Spin conditions in density-matrix bounds: OF⁺ at 1.5 Å, (12e, 8o)

The bond is stretched from 1.21 to 1.5 Å. H is the Coulomb Hamiltonian of 12 electrons in the 8 natural orbitals of a CASSCF/cc-pVDZ solution, averaged equally over ³A₂ and ¹A₂, with 2 inner orbitals (2 a₁) kept full. This finite model is defined by its integrals in double precision, and its lower bounds say nothing about the continuum.

Orbitals (C2v labels; main atomic weights):
1 (a₁): mainly s (σ); F 2s 84%, O 2s 14%
2 (a₁): mainly s (σ); O 2s 83%, F 2s 13%
3 (b₁), 4 (b₂): π; F 2p 81%, O 2p 19%
5 (a₁): σ; F 2p 56%, O 2p 41%
6 (b₁), 7 (b₂): π*; O 2p 81%, F 2p 19%
8 (a₁): σ*; O 2p 53%, F 2p 39%

The determinant Φ with occupations |22222110⟩ and unpaired spins up lies at −173.5732 hartree. E is H's lowest triplet eigenvalue, in millihartree (mEh) from there, and −E will be called the correlation energy. How much does each way of imposing the spin tighten the lower bound, and can the bounds order the triplet and the singlet of this H?

Energy bounds are rounded outwards (lower ones down, upper ones up). The gaps and percentages that follow come from the printed numbers.

⟨H⟩ is linear in the one- and two-electron density matrices (the moments), so its minimum under conditions that every state obeys is a lower bound, here certified in interval arithmetic. The minimizing moments are called the optimum. With annihilators a, occupations n = a†a and their total N, ⟨B†B⟩ ≥ 0 for any linear combination B of monomials aa (D), a†a† (Q) or a†a (G). For aaa (T1) or a†aa (T2), the three-electron terms cancel in ⟨B†B + BB†⟩ ≥ 0. T2′ is ⟨B†B + CC†⟩ ≥ 0, where C is of type a†aa and B adds single annihilators to it.

Full CI (96 ³A₂ functions) gives a state Ψ with the leading weights |22222110⟩ 0.863, |22220112⟩ 0.035, |22121211⟩ 0.028, |22211121⟩ 0.028, |22221111⟩ 0.021, |22112220⟩ 0.0068 and occupations 1.999, 1.995, 1.954, 1.954, 1.840, 1.045, 1.045, 0.169. Ψ proves E ≤ −179.39 and is numerically exact, so a lower bound's gap to that is its own slack. The lowest singlet (¹A₁, led by |22222200⟩ 0.407, |22222020⟩ 0.407) is at most −122.93 and the lowest quintet (⁵B₁, led by |22212111⟩ 0.912, |22112211⟩ 0.063) is at most −28.2.

With only ⟨X(N − 12)⟩ = 0, for X = 1 or a†a, every spin is admitted. ⟨X(S_z − 1)⟩ = 0 admits every S ≥ 1. ⟨S²⟩ = 2 on spin-averaged moments admits mixtures, such as 2/3 singlet and 1/3 quintet (2/3×0 + 1/3×6 = 2). Those trial states give 2/3×(−122.93) + 1/3×(−28.2) ≈ −91.4, which is above E, so this mixture does no harm. One can also fix ⟨S²⟩ together with any S_z of the triplet. In the top component, S_z = 1, which is Ψ's and has 7 ↑ and 5 ↓ electrons, ⟨S₋S₊⟩ = 2 − 1×2 = 0, so ⟨XS₊⟩ = 0 as well.

Lower bounds on E, with gaps over the correlation energy (– was not run):
imposed | moments | DQG | DQG+T1 | DQG+T1+T2′ | seconds | ⟨S²⟩ at DQG
no spin | 352 | −200.5 (12%) | −196.65 (9.6%) | −186.29 (3.8%) | 0.2/0.5/2.6 | 1.94
S², averaged | 352 | −200.2 (12%) | −196.30 (9.4%) | −186.26 (3.8%) | 0.2/0.4/2.7 | 2.00
S_z = 1 alone | 876 | −190.46 (6.2%) | −189.87 (5.8%) | – | 1.1/1.8 | 2.01
S², S_z = 0 | 876 | −198.78 (11%) | −194.56 (8.5%) | – | 1/1.6 | 2.00
S², S_z = 1, S₊ | 876 | −190.29 (6.1%) | −189.70 (5.7%) | −183.02 (2.0%) | 0.8/1.5/11 | 2.00

The top component closes 48% of the averaged DQG gap. In a true triplet, the projection theorem gives that component's n↑, n↓ = n/2 ± 1/2 ⟨s·S⟩ for an orbital with occupation n and spin s. At the DQG optima (uncertified):
orbital | n↑, n↓ in Ψ | top component | averaged n | averaged ⟨s·S⟩ | implied n↑, n↓
1 | 0.999, 0.999 | 0.999, 0.999 | 1.999 | 0.000 | 1.000, 1.000
2 | 0.998, 0.997 | 0.998, 0.997 | 1.995 | 0.001 | 0.998, 0.997
3 | 0.998, 0.956 | 0.997, 0.944 | 1.938 | 0.039 | 0.989, 0.950
4 | 0.998, 0.956 | 0.997, 0.944 | 1.938 | 0.039 | 0.989, 0.950
5 | 0.907, 0.933 | 0.896, 0.918 | 1.803 | −0.016 | 0.894, 0.910
6 | 0.997, 0.048 | 0.996, 0.061 | 1.052 | 0.951 | 1.002, 0.051
7 | 0.997, 0.048 | 0.996, 0.061 | 1.052 | 0.951 | 1.002, 0.051
8 | 0.106, 0.063 | 0.120, 0.076 | 0.225 | 0.035 | 0.130, 0.095
No triplet has n₆↑ = 1.002 or n₇↑ = 1.002.

With S_z = 1 alone, the DQG optimum breaks ⟨XS₊⟩ = 0 for X = a†₆↓a₆↑.
term of XS₊ | Ψ | that optimum
a†₁↑a†₆↓a₆↑a₁↓ | 0.000 | 0.000
a†₂↑a†₆↓a₆↑a₂↓ | 0.000 | 0.000
a†₃↑a†₆↓a₆↑a₃↓ | 0.000 | 0.000
a†₄↑a†₆↓a₆↑a₄↓ | 0.000 | 0.000
a†₅↑a†₆↓a₆↑a₅↓ | −0.007 | −0.004
n₆↓ − n₆↑n₆↓ | 0.003 | 0.005
a†₆↓a†₇↑a₇↓a₆↑ | 0.003 | 0.005
a†₆↓a†₈↑a₈↓a₆↑ | 0.001 | −0.001
sum | 0.000 | 0.005

Even in the top component, the DQG optimum violates T1, for example on orbitals 4 [π] and 6, 7 [π*]. For B = a₇↓a₆↓a₄↓ (braces are anticommutators), {B†, B} = n₄↓n₆↓n₇↓ + (1−n₄↓)(1−n₆↓)(1−n₇↓) = 1 − n₄↓ − n₆↓ − n₇↓ + n₄↓n₆↓ + n₄↓n₇↓ + n₆↓n₇↓ has the mean 0.0006 in Ψ, but −0.0010 in that optimum. Alone, this inequality gains next to nothing.

There too, the DQG optimum violates T2, for example on orbitals 3 [π], 5 [σ], 6 [π*] and 8 [σ*]. Take B₁ = a†₃↑a₈↓a₈↑, B₂ = a†₆↑a₈↓a₈↑ and B₃ = a†₆↓a₈↓a₅↓.
rounded mean of | Ψ | DQG
{B₁†, B₁} = (1−n₃↑)n₈↑n₈↓ + n₃↑(1−n₈↑)(1−n₈↓) = n₃↑ − n₃↑n₈↑ − n₃↑n₈↓ + n₈↑n₈↓ | 0.8736 | 0.8547
{B₂†, B₂} = (1−n₆↑)n₈↑n₈↓ + n₆↑(1−n₈↑)(1−n₈↓) | 0.8731 | 0.8542
{B₃†, B₃} = n₅↓(1−n₆↓)n₈↓ + (1−n₅↓)n₆↓(1−n₈↓) | 0.0078 | 0.0038
{B₁†, B₂} = −[n₈↑n₈↓ − (1−n₈↑)(1−n₈↓)]a†₆↑a₃↑ = (1 − n₈↑ − n₈↓)a†₆↑a₃↑ | −0.0001 | −0.0002
{B₁†, B₃} = −[n₈↓ + (1−n₈↓)]a†₆↓a†₈↑a₅↓a₃↑ = −a†₆↓a†₈↑a₅↓a₃↑ | −0.0343 | −0.0374
{B₂†, B₃} = [n₈↓ + (1−n₈↓)]a†₆↓a†₈↑a₆↑a₅↓ = a†₆↓a†₈↑a₆↑a₅↓ | 0.0491 | 0.0483
For B = B₁ − B₂ + 17B₃, the last column gives ⟨B†B + BB†⟩ = 0.8547 + 0.8542 + 289×0.0038 + 2×0.0002 − 34×0.0374 − 34×0.0483 = −0.1063, against 1.1655 in Ψ. Alone, this 3×3 block gains next to nothing.

With averaged moments, the DQG optimum violates T1, for example on orbitals 5 [σ], 6 [π*] and 8 [σ*]. Take B₁ = a₆↓a₆↑a₅↑ and B₂ = a₈↓a₈↑a₅↑.
rounded mean of | averaged Ψ | DQG
{B₁†, B₁} = n₅↑n₆↑n₆↓ + (1−n₅↑)(1−n₆↑)(1−n₆↓) = 1 − n₅↑ − n₆↑ − n₆↓ + n₅↑n₆↑ + n₅↑n₆↓ + n₆↑n₆↓ | 0.026 | 0.031
{B₂†, B₂} = n₅↑n₈↑n₈↓ + (1−n₅↑)(1−n₈↑)(1−n₈↓) | 0.004 | 0.009
{B₁†, B₂} = [n₅↑ + (1−n₅↑)]a†₆↑a†₆↓a₈↓a₈↑ = a†₆↑a†₆↓a₈↓a₈↑ | 0.000 | −0.023
In the last column the cross term's size exceeds the Cauchy–Schwarz limit √(0.031×0.009) = 0.017. For B = B₁ + 2B₂, ⟨B†B + BB†⟩ = 0.031 + 4×0.009 − 4×0.023 = −0.025, against 0.042 in the averaged Ψ.

The singlet is bounded with averaged moments and ⟨S²⟩ = 0. With the top component's bounds and the two trial energies, that encloses its height above the triplet.
conditions | singlet ≥ | at least | at most
DQG | −144.4 | −144.4 − (−179.39) = 34.99 | −122.93 − (−190.29) = 67.36
DQG+T1 | −143.5 | −143.5 − (−179.39) = 35.89 | −122.93 − (−189.70) = 66.77
DQG+T1+T2′ | −131.07 | −131.07 − (−179.39) = 48.32 | −122.93 − (−183.02) = 60.09
DQG proves that the triplet is the lower of the two in these orbitals, and the last rung pins the splitting to a width of 11.77, or 21% of the trial energies' difference.